Which occupied and virtual blocks of T1 and T2 matter: the valence electrons of NaBe⁻ at 3.95 Å

NaBe⁻, with its nuclei 3.95 Å apart along z. We keep 4 electrons in 8 localized RHF/cc-pVTZ orbitals, and freeze the other 12. Filled in the mean field: 1 = s(Be), 2 = s(Na). Empty: 3 = px(Na), 4 = py(Na), 5 = pz(Be), 6 = px(Be), 7 = py(Be), 8 = pz(Na).

H = Σ h_pq E_pq + ½ Σ (pq|rs)(E_pq E_rs − δ_qr E_ps), where E_pq = a_p†a_q + b_p†b_q, and a and b annihilate up and down electrons. Our bounds are for this finite model, defined by these rounded integrals, with h_pq = h_qp, (pq|rs) = (qp|rs) = (rs|pq) and all others zero. Repulsion integrals under 3 were replaced by their mean field. All energies are in millihartree.
h11 = −772, h22 = −443, h33 = −337, h44 = −337, h55 = −616, h66 = −643, h77 = −643, h88 = −353, h12 = −44, h15 = 34, h18 = 37, h25 = 79, h28 = −71, h36 = −21, h47 = −21, h58 = 23
(11|11) = 335, (11|22) = 132, (11|33) = 111, (11|44) = 111, (11|55) = 322, (11|66) = 337, (11|77) = 337, (11|88) = 134, (22|22) = 174, (22|33) = 164, (22|44) = 164, (22|55) = 148, (22|66) = 133, (22|77) = 133, (22|88) = 168, (33|33) = 171, (33|44) = 152, (33|55) = 124, (33|66) = 114, (33|77) = 112, (33|88) = 154, (44|44) = 171, (44|55) = 124, (44|66) = 112, (44|77) = 114, (44|88) = 154, (55|55) = 342, (55|66) = 316, (55|77) = 316, (55|88) = 147, (66|66) = 367, (66|77) = 328, (66|88) = 136, (77|77) = 367, (77|88) = 136, (88|88) = 171
(12|12) = 6, (15|15) = 65, (16|16) = 72, (17|17) = 72, (18|18) = 9, (23|23) = 35, (24|24) = 35, (25|25) = 22, (28|28) = 34, (34|34) = 10, (35|35) = 4, (38|38) = 10, (45|45) = 4, (48|48) = 10, (56|56) = 19, (57|57) = 19, (58|58) = 5, (67|67) = 20, (68|68) = 3, (78|78) = 3
(11|12) = 7, (11|15) = 3, (11|18) = −38, (11|25) = −54, (11|28) = 31, (11|58) = 7, (22|12) = 7, (22|15) = −20, (22|18) = 3, (22|25) = 11, (22|28) = 10, (33|12) = 4, (33|15) = −15, (33|18) = 5, (33|25) = 16, (33|28) = 7, (44|12) = 4, (44|15) = −15, (44|18) = 5, (44|25) = 16, (44|28) = 7, (55|12) = 13, (55|15) = −18, (55|18) = −34, (55|25) = −55, (55|28) = 32, (55|58) = 11, (66|12) = 10, (66|15) = −9, (66|18) = −38, (66|25) = −53, (66|28) = 31, (66|58) = 9, (77|12) = 10, (77|15) = −9, (77|18) = −38, (77|25) = −53, (77|28) = 31, (77|58) = 9, (88|12) = 7, (88|15) = −20, (88|18) = 3, (88|25) = 8, (88|28) = 5
(12|15) = −18, (12|25) = −4, (12|28) = 7, (12|58) = 3, (15|25) = 3, (15|28) = −6, (15|58) = −10, (16|23) = 8, (16|26) = 3, (16|38) = 6, (16|56) = −6, (16|68) = −11, (17|24) = 8, (17|27) = 3, (17|48) = 6, (17|57) = −6, (17|78) = −11, (18|25) = 10, (23|35) = 11, (23|38) = 4, (23|56) = −3, (24|45) = 11, (24|48) = 4, (24|57) = −3, (25|28) = −9, (25|58) = −3, (26|56) = −5, (27|57) = −5, (28|58) = 6

We want the energy E of the lowest singlet to within 2, using only some blocks of the three-index conditions. A block takes each factor from one class of the mean field's orbitals: occupied (o), {1,2}; virtual (v), {3,4,5,6,7,8}. The variational 2-RDM (two-electron reduced density matrix) lower bound, or bootstrap, is a semidefinite program. Its unknowns are the one- and two-body moments (expectation values), and it minimizes ⟨H⟩ under conditions that the true state meets. The moments that it finds, the minimizer, need not be those of any state. They can be taken real, and averaged over spin rotations and the changes of orbitals' signs that leave H unchanged. We start with the sum rules ⟨N⟩ = 4, ⟨E_pq N⟩ = 4⟨E_pq⟩ and ⟨S²⟩ = 0, and with ⟨O†O⟩ ≥ 0 for every O that removes two electrons (the P condition), adds two (Q) or moves one (G). At each step we try further conditions, shortlist them, and from that list keep the cheapest that meets the target, or else the cheapest that gains at least nine tenths as much as the best. A new block can be a matrix of its own, or share one with other blocks, which adds the entries between them. If it joins the last matrix that we kept, we count only the rise in cost.

For orbital 1, say, α1 = a1†a1, β1 = b1†b1, α1′ = 1 − α1, n1 = E11, m1 = 2 − n1, S1 is its spin, and z1 and d1 project on zero and double occupation. A configuration lists the number of electrons in each orbital. The upper bound comes from a truncated configuration-interaction (CI) trial state, here multireference CISD (up to two electrons moved from 22000000, 20200000 or 20020000), at −1466.49. Its main configurations, with their weights rounded down, are 22000000 80.8%, 20200000 3.5%, 20020000 3.5%, 02000200 2.8%, 02000020 2.8%, 02002000 1.9%. We build several such states with the help of full CI, which is affordable here, and pick one with a small error. Full CI also guides the search, by showing how much is left to gain. Numbers are computed in floating point unless they are called proved. Proved bounds are rounded outwards. Unproved energies and gains can be off by 1 in their last digit, as we round them so that they add up. Working uses the printed numbers, an expectation value given without working uses the unrounded moments, and a 0 may be a small number rounded.

Step 1. P, Q and G give −1475.20, which leaves a gap of 8.71. We show a few of the moments, rounded, in units of 10⁻⁴. We mostly pick ones that differ a lot from the trial state's, or that a test below depends on.
moment | meaning | trial state | minimizer
d5 | pz(Be) doubly occupied | 225 | 350
m2 | holes in s(Na) | 2190 | 3011
z1 | s(Be) empty | 835 | 974
m1m2 | holes in s(Be) times holes in s(Na) | 398 | 2102
S1·S5 | spin correlation of s(Be) and pz(Be) | −2 | 55
S2·S5 | spin correlation of s(Na) and pz(Be) | −52 | −279
E52 | an electron from s(Na) to pz(Be) | 109 | −236
Against the trial state, the minimizer changes the terms of H that move no electrons by +12.7. Among the others, it saves most on moving an electron from s(Na) to pz(Be) (−5.4), then a pair from s(Be) to pz(Be) (−2.9), then a pair from s(Na) to pz(Na) (−2.7).
With K = n3 + n4 + n5 + n6 + n7 + n8 electrons excited, ⟨K(K − 1)⟩/⟨K⟩ would be 1 for double excitations alone. It is 1.15 in the trial state and 1.62 in the minimizer, whose excitations come in larger bunches.

To find the numbered tests, we scan thousands of simple three-index inequalities at the minimizer, and pick a few that it breaks, favouring short ones with a large estimated gain.

Erdahl's T2 condition is ⟨O†O + OO†⟩ ≥ 0 for any sum O of products of a creator followed by two annihilators. The three-body terms cancel. T2′ extends T2 by letting each of its two squares add its own single annihilators, on any of the same orbitals, to O.
(1) This tests the amplitude for moving two electrons from s(Na) and pz(Be) to s(Be) and pz(Na) with the T2′ operators u = a1E15, v = m1a5 and w = E21a8, writing (u,v) for ⟨u†v + vu†⟩.
(u,u) = ⟨m1 − z1 − 2 S1·S5⟩ = 2065 − 974 − 2(55) = 981
(v,v) = ⟨m1 + 2 z1⟩ = 2065 + 2(974) = 4013
(w,w) = ⟨m1 − ½ m1m2 − ½ m1n8 + ½ m2n8 − 2 S1·S2⟩ = 2065 − ½(2102) − ½(699) + ½(1639) − 2(−93) = 1670
(u,v) = ⟨½ m1 + z1⟩ = ½(2065) + 974 = 2006.5
(u,w) = ⟨−½ E82E15⟩ = −½(−186) = 93
(v,w) = ⟨½ E12E85⟩ = ½(−517) = −258.5
For O = 8u − 4v − w, (O,O) = 64(981) + 16(4013) + 1670 − 64(2006.5) − 16(93) + 8(−258.5) = −3310, which is impossible. The trial state gives 5069.

(2) This tests the spins and occupations of s(Na), pz(Be) and pz(Na) with the T2 operators u = b5†a2a5, v = b8†a2a8 and w = b2†a2a5.
(u,u) = ⟨α2α5β5′ + α2′α5′β5⟩ = ⟨½ n5 − d5 + ⅔ S2·S5⟩ = ½(1040) − 350 + ⅔(−279) = −16, which is already impossible
(v,v) = ⟨α2α8β8′ + α2′α8′β8⟩ = ⟨½ n8 − d8 + ⅔ S2·S8⟩ = ½(870) − 313 + ⅔(13) ≈ 131
(w,w) = ⟨α2β2′α5 + α2′β2α5′⟩ = ⟨½ m2 − z2 + ⅔ S2·S5⟩ = ½(3011) − 1039 + ⅔(−279) = 280.5
(u,v) = ⟨−a5†b8†b5a8⟩ = ⟨⅔ S5·S8⟩ = ⅔(−137) ≈ −91
(u,w) = ⟨b5†b2α2′ − b5†b2α5⟩ = ⟨−½ E52n5 + ½ E52m2⟩ = −½(87) + ½(258) = 85.5
(v,w) = ⟨−a5†b8†b2a8⟩ = ⟨−⅙ E52n8 − ⅓ E82E58⟩ = −⅙(−51) − ⅓(−18) = 14.5
For O = 4u + 2v − w, (O,O) = 16(−16) + 4(131) + 280.5 + 16(−91) − 8(85.5) − 4(14.5) = −1649.5, which is impossible. The trial state gives 320.

T1 is like T2, but for products of three annihilators.
A condition's cost is its number of Lagrange multipliers: one for an equation or inequality, and r(r + 1)/2 for each spin block with r rows, which makes 6304 for P, Q and G. Its least eigenvalue is that of its matrix at the current minimizer, in the moments' units, with a row for each distinct product of operators. Its gain is the rise in the bound when we add it and solve again.
condition | cost | least eigenvalue | gain
T1 on ooo | 3 | 8046 | 0.00
T1 on oov | 321 | 144 | 0.00
T1 on ovv | 3093 | 187 | 0.00
T1 on vvv | 2695 | 8439 | 0.00
T2 on o†oo | 39 | −4.0 | 0.00
T2 on o†ov | 1476 | −43 | 0.08
T2 on o†vv | 3093 | 7853 | 0.00
T2 on v†oo | 321 | 7908 | 0.00
T2 on v†ov | 13068 | −102 | 1.56
T2 on v†vv | 27531 | −54 | 0.34
We keep T2 on v†ov, and the gap falls to 7.15.

Step 2.
moment | meaning | trial state | minimizer
d5 | pz(Be) doubly occupied | 225 | 338
m2 | holes in s(Na) | 2190 | 2992
m1m2 | holes in s(Be) times holes in s(Na) | 398 | 2129
E52 | an electron from s(Na) to pz(Be) | 109 | −212
E52m2 | an electron from s(Na) to pz(Be), times holes in s(Na) | −24 | 199
⟨K(K − 1)⟩/⟨K⟩ is 1.72, against 1.15 in the trial state.

(3) This tests the amplitude for moving an electron from s(Na) to pz(Be) with the T2 operators u = b5†a2a5, v = b2†a2a5 and w = b8†a2a8.
(u,u) = ⟨α2α5β5′ + α2′α5′β5⟩ = ⟨½ n5 − d5 + ⅔ S2·S5⟩ = ½(969) − 338 + ⅔(−124) ≈ 64
(v,v) = ⟨α2β2′α5 + α2′β2α5′⟩ = ⟨½ m2 − z2 + ⅔ S2·S5⟩ = ½(2992) − 1302 + ⅔(−124) ≈ 111
(w,w) = ⟨α2α8β8′ + α2′α8′β8⟩ = ⟨½ n8 − d8 + ⅔ S2·S8⟩ = ½(923) − 317 + ⅔(19) ≈ 157
(u,v) = ⟨b5†b2α2′ − b5†b2α5⟩ = ⟨−½ E52n5 + ½ E52m2⟩ = −½(53) + ½(199) = 73
(u,w) = ⟨−a5†b8†b5a8⟩ = ⟨⅔ S5·S8⟩ = ⅔(−135) = −90
(v,w) = ⟨−a5†b8†b2a8⟩ = ⟨−⅙ E52n8 − ⅓ E82E58⟩ = −⅙(−27) − ⅓(−25) ≈ 12.8
For O = 2u − v + w, (O,O) = 4(64) + 111 + 157 − 4(73) + 4(−90) − 2(12.8) ≈ −154, which is impossible. The trial state gives 91.

From here on we list a block on its own only if its least eigenvalue is negative, and among the six lowest for single blocks. We try only a few shared matrices: up to five that add a block to the last matrix that we kept and, from step 3, up to two that pair new blocks of the other type, T1 or T2. Where there are more to choose from, we compare their least eigenvalues, and favour low ones. We solve with 14 conditions, and list 6.
condition | cost | least eigenvalue | gain
T2 on v†vv | 27531 | −23 | 0.06
T2 on v†ov and o†oo in one matrix | 1335 | 0 | 0.00
T2 on v†ov and o†ov in one matrix | 10116 | −97 | 0.98
T2 on v†ov and o†vv in one matrix | 15621 | −79 | 0.76
T2 on v†ov and v†oo in one matrix | 4209 | −8.1 | 0.13
T2 on v†ov and v†vv in one matrix | 65115 | −60 | 0.91
We keep T2 on v†ov and o†ov in one matrix, and the gap falls to 6.17.

Step 3.
moment | meaning | trial state | minimizer
d5 | pz(Be) doubly occupied | 225 | 318
m2 | holes in s(Na) | 2190 | 2889
m1m2 | holes in s(Be) times holes in s(Na) | 398 | 1926
m1n6 | holes in s(Be) times electrons in px(Be) | 1238 | 1471
E52 | an electron from s(Na) to pz(Be) | 109 | −253
⟨K(K − 1)⟩/⟨K⟩ is 1.64, against 1.15 in the trial state.

(4) This tests the amplitude for moving two electrons from s(Na) to pz(Be) and pz(Na) with the T2 operators u = b5†a2a5, v = b5†a5a8 and w = b2†a5a8.
(u,u) = ⟨α2α5β5′ + α2′α5′β5⟩ = ⟨½ n5 − d5 + ⅔ S2·S5⟩ = 58
(v,v) = ⟨α5β5′α8 + α5′β5α8′⟩ = ⟨½ n5 − d5 + ⅔ S5·S8⟩ = 67
(w,w) = ⟨β2′α5α8 + β2α5′α8′⟩ = ⟨1 − ½ m2 − ½ n5 − ½ n8 + ¼ m2n5 + ¼ m2n8 + ¼ n5n8 + ⅓ S2·S5 + ⅓ S2·S8 + ⅓ S5·S8⟩ = 8385
(u,v) = ⟨−a8†a2α5 + a8†a2β5⟩ = ⟨⅙ E82n5 + ⅓ E52E85⟩ = 22
(u,w) = ⟨a8†b5†b2a2⟩ = ⟨½ E52E82⟩ = 708
(v,w) = ⟨b5†b2 − b5†b2α5 − b5†b2α8⟩ = ⟨½ E52 − ½ E52n5 − ⅓ E52n8 − ⅙ E82E58⟩ = −135
For O = 11u − 5v − w, (O,O) = 121(58) + 25(67) + 8385 − 110(22) − 22(708) + 10(−135) = −2268, which is impossible. The trial state gives 2559.

(5) This tests the amplitude for moving a pair from s(Be) to py(Be) with the T1 operators u = a1b1a6, v = a5b5a6 and w = a6a7b7.
(u,u) = ⟨α1β1α6 + α1′β1′α6′⟩ = ⟨½ n6 + z1 − ½ m1n6⟩ = 533
(v,v) = ⟨α5β5α6 + α5′β5′α6′⟩ = ⟨1 − n5 − ½ n6 + d5 + ½ n5n6⟩ = 9100
(w,w) = ⟨α6α7β7 + α6′α7′β7′⟩ = ⟨1 − ½ n6 − n7 + d7 + ½ n6n7⟩ = 9207
(u,v) = ⟨a5†b5†b1a1⟩ = ⟨½ E51²⟩ = −1506
(u,w) = ⟨a7†b7†b1a1⟩ = ⟨½ E71²⟩ = −1764
(v,w) = ⟨a7†b7†b5a5⟩ = ⟨½ E75²⟩ = 288
For O = 6u + v + w, (O,O) = 36(533) + 9100 + 9207 + 12(−1506) + 12(−1764) + 2(288) = −1169, which is impossible. The trial state gives 2289.

We solve with 14 conditions, and list 7.
condition | cost | least eigenvalue | gain
T2 on v†vv | 27531 | −23 | 0.08
T2 on v†ov, o†ov and o†oo in one matrix | 1767 | −20 | 0.08
T2 on v†ov, o†ov and o†vv in one matrix | 19797 | −77 | 0.97
T2 on v†ov, o†ov and v†oo in one matrix | 5505 | −14 | 0.08
T2 on v†ov, o†ov and v†vv in one matrix | 77643 | −49 | 1.03
T1 on oov and vvv in one matrix | 4816 | −74 | 0.39
T1 on oov and ovv in one matrix | 5322 | 206 | 0.00
We keep T2 on v†ov, o†ov and o†vv in one matrix, and the gap falls to 5.20.

Step 4.
moment | meaning | trial state | minimizer
m2 | holes in s(Na) | 2190 | 2862
m1m2 | holes in s(Be) times holes in s(Na) | 398 | 1536
m1n7 | holes in s(Be) times electrons in py(Be) | 1238 | 1467
E61² | a pair from s(Be) to px(Be) | −3287 | −3520
E82² | a pair from s(Na) to pz(Na) | −2343 | −3159
Against the trial state, the minimizer changes the terms of H that move no electrons by +9.8. Among the others, it saves most on moving a pair from s(Na) to pz(Na) (−2.8), then an electron from s(Na) to pz(Be) (−2.7), then a pair from s(Be) to px(Be) (−1.7).
⟨K(K − 1)⟩/⟨K⟩ is 1.47, against 1.15 in the trial state.

(6) This tests the amplitude for moving a pair from s(Be) to px(Be) with the T1 operators u = a1b1a7, v = a5b5a7 and w = a6b6a7.
(u,u) = ⟨α1β1α7 + α1′β1′α7′⟩ = ⟨½ n7 + z1 − ½ m1n7⟩ = 513
(v,v) = ⟨α5β5α7 + α5′β5′α7′⟩ = ⟨1 − n5 − ½ n7 + d5 + ½ n5n7⟩ = 9062
(w,w) = ⟨α6β6α7 + α6′β6′α7′⟩ = ⟨1 − n6 − ½ n7 + d6 + ½ n6n7⟩ = 9200
(u,v) = ⟨a5†b5†b1a1⟩ = ⟨½ E51²⟩ = −1432
(u,w) = ⟨a6†b6†b1a1⟩ = ⟨½ E61²⟩ = −1760
(v,w) = ⟨a6†b6†b5a5⟩ = ⟨½ E65²⟩ = 274
For O = 6u + v + w, (O,O) = 36(513) + 9062 + 9200 + 12(−1432) + 12(−1760) + 2(274) = −1026, which is impossible. The trial state gives 2289.

We solve with 12 conditions, and list 6.
condition | cost | least eigenvalue | gain
T2 on v†vv | 27531 | −1.2 | 0.00
T2 on v†ov, o†ov, o†vv and o†oo in one matrix | 2403 | −123 | 1.88
T2 on v†ov, o†ov, o†vv and v†oo in one matrix | 7413 | −8.7 | 0.11
T2 on v†ov, o†ov, o†vv and v†vv in one matrix | 95895 | −34 | 0.98
T1 on oov and vvv in one matrix | 4816 | −52 | 0.22
T1 on oov and ovv in one matrix | 5322 | 177 | 0.00
We keep T2 on v†ov, o†ov, o†vv and o†oo in one matrix, and the gap falls to 3.32.

Step 5.
moment | meaning | trial state | minimizer
m2 | holes in s(Na) | 2190 | 2634
n8 | electrons in pz(Na) | 479 | 776
m2n8 | holes in s(Na) times electrons in pz(Na) | 875 | 1442
E52 | an electron from s(Na) to pz(Be) | 109 | 32
E82² | a pair from s(Na) to pz(Na) | −2343 | −3153

We solve with 10 conditions, and list 5.
condition | cost | least eigenvalue | gain
T2 on v†vv | 27531 | −6.1 | 0.01
T2 on v†ov, o†ov, o†vv, o†oo and v†oo in one matrix | 7617 | −12 | 0.17
T2 on v†ov, o†ov, o†vv, o†oo and v†vv in one matrix | 97803 | −26 | 0.92
T1 on oov and vvv in one matrix | 4816 | 45 | 0.00
T1 on oov and ovv in one matrix | 5322 | 96 | 0.00
The last addition has cut the gain of T1 on oov and vvv in one matrix from 0.22 to 0.00. We keep T2 on v†ov, o†ov, o†vv, o†oo and v†vv in one matrix, and the gap falls to 2.40.

Step 6.
moment | meaning | trial state | minimizer
m2 | holes in s(Na) | 2190 | 2516
n8 | electrons in pz(Na) | 479 | 751
m2n8 | holes in s(Na) times electrons in pz(Na) | 875 | 1407
E61² | a pair from s(Be) to px(Be) | −3287 | −3433
E82² | a pair from s(Na) to pz(Na) | −2343 | −3108

We solve with 8 conditions, and list 3.
condition | cost | least eigenvalue | gain
T2 on v†ov, o†ov, o†vv, o†oo, v†vv and v†oo in one matrix | 13341 | −8.6 | 0.32
T1 on oov and vvv in one matrix | 4816 | 44 | 0.00
T1 on oov and ovv in one matrix | 5322 | 68 | 0.00
We keep T2 on v†ov, o†ov, o†vv, o†oo, v†vv and v†oo in one matrix, and the gap falls to 2.08.

In one more step we solve with 6 conditions, but find none that narrows the gap, so we stop.

These six additions cost 156528, and fall short of the target. For comparison, P, Q and G would leave 7.32 with all of T1 at a cost of 15792, or 2.08 with all of T2′ at a cost of 164856.

For the conditions that we kept, the Lagrange multipliers write H as a constant plus terms with nonnegative expectation values (a sum-of-squares certificate, too long to print). Rounding them and the trial state, checking in exact arithmetic and rounding the result outwards proves −1468.57 ≤ E ≤ −1466.49.
Evaluating the certificate in the trial state shows where the remaining gap is, rounded so as to add up: 0.42 in P, 0.16 in G and 1.50 in T2 on v†ov, o†ov, o†vv, o†oo, v†vv and v†oo in one matrix. The other condition has under 0.01. Full CI gives −1468.38, so 1.89 of the gap is the trial state's own error.